Error bounds on the dipole moment μ_y of nitrosoethylene

Nitrosoethylene, C₂H₃NO, is the planar all-trans zigzag CH₂–CH–N–O, numbered 1 to 4 in that order. Its chain bonds lie in the yz plane at ±30° to +y, with the even atoms towards +z, and all its angles are 120°. It has C1–C2 = 1.34, C2–N3 = 1.41, N3–O4 = 1.21 and C–H = 1.09 Å. Ĥ is the Coulomb Hamiltonian of 4 π electrons (26 more are frozen) in 4 orbitals: π₁² π₂² of Hartree–Fock (RHF) in cc-pVDZ, and the 2 virtual π combinations closest to the STO-3G space. Its rounded integrals define a finite-basis problem, not the continuum one. Energies are in mEh, with totals counted from E(RHF) = −206.691 Eh. The Fock levels are π₁ −595 (46% on O4), π₂ −405, π₃ 125 (35% on N3) and π₄ 314 (42% on C2). Percentages are uncertified weights of orbitals on atoms and, below, of vectors in excitations i → a of the RHF determinant (only the largest are listed).

ψ is the lowest of 20 ¹A′ states (in Cs), and A is the dipole moment μ_y, Σqy over all charges q, about the centre of nuclear charge (in D). Operators are projected on these states. Enclose ⟨A⟩ in ψ from the means E, a and standard deviations σ, Δ of Ĥ, A in trial states φ: the normalized Møller–Plesset wavefunctions through a given order. A sharp floor under the second level may be used. Bounds are rounded outwards. Widths are taken from the printed bounds; other table entries, intermediate steps and diagnostics use unrounded values.

As an exception, ratios quoted in the text come from the printed numbers. Bounds on sin θ and the margin after ± are rounded up, and the worst-case cos θ down.

The one-electron matrix of A has the rounded eigenvalues −8.17, −3.31, 2.74, 8.17, and the frozen electrons add −0.54. Filling the unrounded ones from either end with 2 pairs gives A₋ = −23.5 ≤ A ≤ A₊ = 21.3. Shell by shell, RHF gives −0.540 (frozen electrons) − 2×4.876 (π₁) + 2×3.409 (π₂) ≈ −3.47. The determinant's Δ² = 2×3.95² (π₂ → π₃) + 2×1.36² (π₁ → π₃) + 2×0.836² (π₂ → π₄) + 2×0.691² (π₁ → π₄) ≈ 6.10², and its σ² = 226² is 29% π₁² → π₃², 15% π₁² → π₃ π₄ and 15% π₂² → π₄². The second ¹A′ level (32% π₂ → π₃), rounded down, is β = 262. A verified Cholesky factorization of Ĥ − β plus a rank-one term proves that only ψ lies below it (this step needs the whole matrix, and is not timed below).

Write ψ = φ cos θ + χ sin θ, with χ ⊥ φ. Any admixture of levels above β adds to the spread of φ's energy, so (Temple, Eckart) tan θ ≤ σ/(β − E), which for order 1 is 104.7/(262 + 51.7): at worst, sin θ = 0.317 and cos θ = 0.9484. If B ⪰ 0 has mean b in φ, Cauchy–Schwarz gives ⟨B⟩ ≥ ⟨ψ|B|φ⟩²/b ≥ (b cos θ − Δ sin θ)²/b for a positive bracket (Weinhold). Here a = −3.42 and Δ = 5.492. For B = A + 23.5 the bracket is 20.08×0.9484 − 5.492×0.317 = 17.30, so ⟨A⟩ ≥ −23.5 + 17.30²/20.08 ≈ −8.6. For B = 21.3 − A the bracket is 24.72×0.9484 − 5.492×0.317 = 21.70, so ⟨A⟩ ≤ 21.3 − 21.70²/24.72 ≈ 2.3. Without Δ, the bound a ± (A₊ − A₋) sin θ = −3.42 ± 14.2 is 2.6 times as wide.

The same steps for each trial state, with the milliseconds taken to find it, give:
φ | dimension | ms | E | σ | a | Δ | sin θ ≤ | lower | upper
RHF | 1 | <0.1 | 0.0 | 226 | −3.47 | 6.10 | 0.654 | −17.3 | 12.6
order 1 | 15 | <0.1 | −51.7 | 105 | −3.42 | 5.49 | 0.317 | −8.6 | 2.3
order 2 | 20 | 0.1 | −63.2 | 53.5 | −3.13 | 5.14 | 0.163 | −5.3 | −0.8
order 3 | 20 | 0.1 | −66.2 | 28.2 | −2.91 | 4.94 | 0.0858 | −4.0 | −1.8
order 4 | 20 | 0.2 | −66.9 | 14.7 | −2.80 | 4.84 | 0.0447 | −3.27 | −2.31
order 6 | 20 | 0.2 | −67.1 | 3.64 | −2.73 | 4.77 | 0.0111 | −2.84 | −2.61
order 8 | 20 | 0.3 | −67.1 | 0.841 | −2.724 | 4.77 | 0.00256 | −2.749 | −2.699

The RHF value, −3.4738, is first excluded by order 4, and order 8 proves that correlation in this space raises ⟨A⟩ by 0.724 to 0.775 D. ⟨A⟩ is negative, as order 2 is the first to prove. The width at order 8 is 6.7% of 0.743, the distance from RHF's −3.474 to the uncertified true −2.731.

Diagonalization (uncertified) gives E₀ = −67.13 and ⟨A⟩ = −2.7307, and locates the slack. For some of the trial states, the table compares the bound on sin θ that an exact E₀ would allow with the true value, and then shows what the error χ is made of and how much it changes ⟨A⟩:
φ | E − E₀ | Eckart's √((E − E₀)/(β − E₀)) | true sin θ | χ | unsigned cosine of χ and (A − a)φ | linear term, sin 2θ ⟨χ, Aφ⟩ | ⟨A⟩ − a
order 1 | 15 | 0.22 | 0.15 | 77% doubles | 0.42 | 0.70 | 0.69
order 2 | 3.9 | 0.11 | 0.079 | 63% doubles | 0.51 | 0.41 | 0.40
order 3 | 0.97 | 0.055 | 0.038 | 57% doubles | 0.49 | 0.19 | 0.18
order 4 | 0.23 | 0.027 | 0.018 | 56% doubles | 0.38 | 0.067 | 0.066
order 6 | 0.013 | 0.0064 | 0.0045 | 56% doubles | 0.11 | −0.0048 | −0.0048

At order 2, the bound on sin θ is 2.1 times the truth: it allows for an error only 329 above E₀, while the root-mean-square excitation is 683.

With order 8's sin θ ≤ 0.00256, other observables are bounded too:
observable | range | RHF | a | Δ | lower | upper
electron repulsion, Σ1/r_ij over pairs of the 4 active electrons (in Eh) | [1.63, 3.15] | 1.9231 | 1.7923 | 0.227 | 1.7911 | 1.7935
occupation of π₃, the number of electrons in that orbital | [0, 2] | 0 | 0.1192 | 0.436 | 0.1170 | 0.1215

Varying C2–N3, with new orbitals, order 8 gives:
C2–N3 | β − E | σ | sin θ ≤ | range | a | Δ | lower | upper
1.20 Å | 314 | 1.25 | 0.00398 | [−21.4, 20] | −3.052 | 5.19 | −3.094 | −3.010
1.41 Å | 329 | 0.841 | 0.00256 | [−23.5, 21.3] | −2.724 | 4.77 | −2.749 | −2.699
1.60 Å | 355 | 0.680 | 0.00192 | [−25.2, 22.8] | −2.475 | 4.46 | −2.493 | −2.458
1.70 Å | 369 | 0.646 | 0.00176 | [−26, 23.7] | −2.321 | 4.35 | −2.337 | −2.305

So ⟨A⟩ rises at each step from 1.20 Å to 1.70 Å.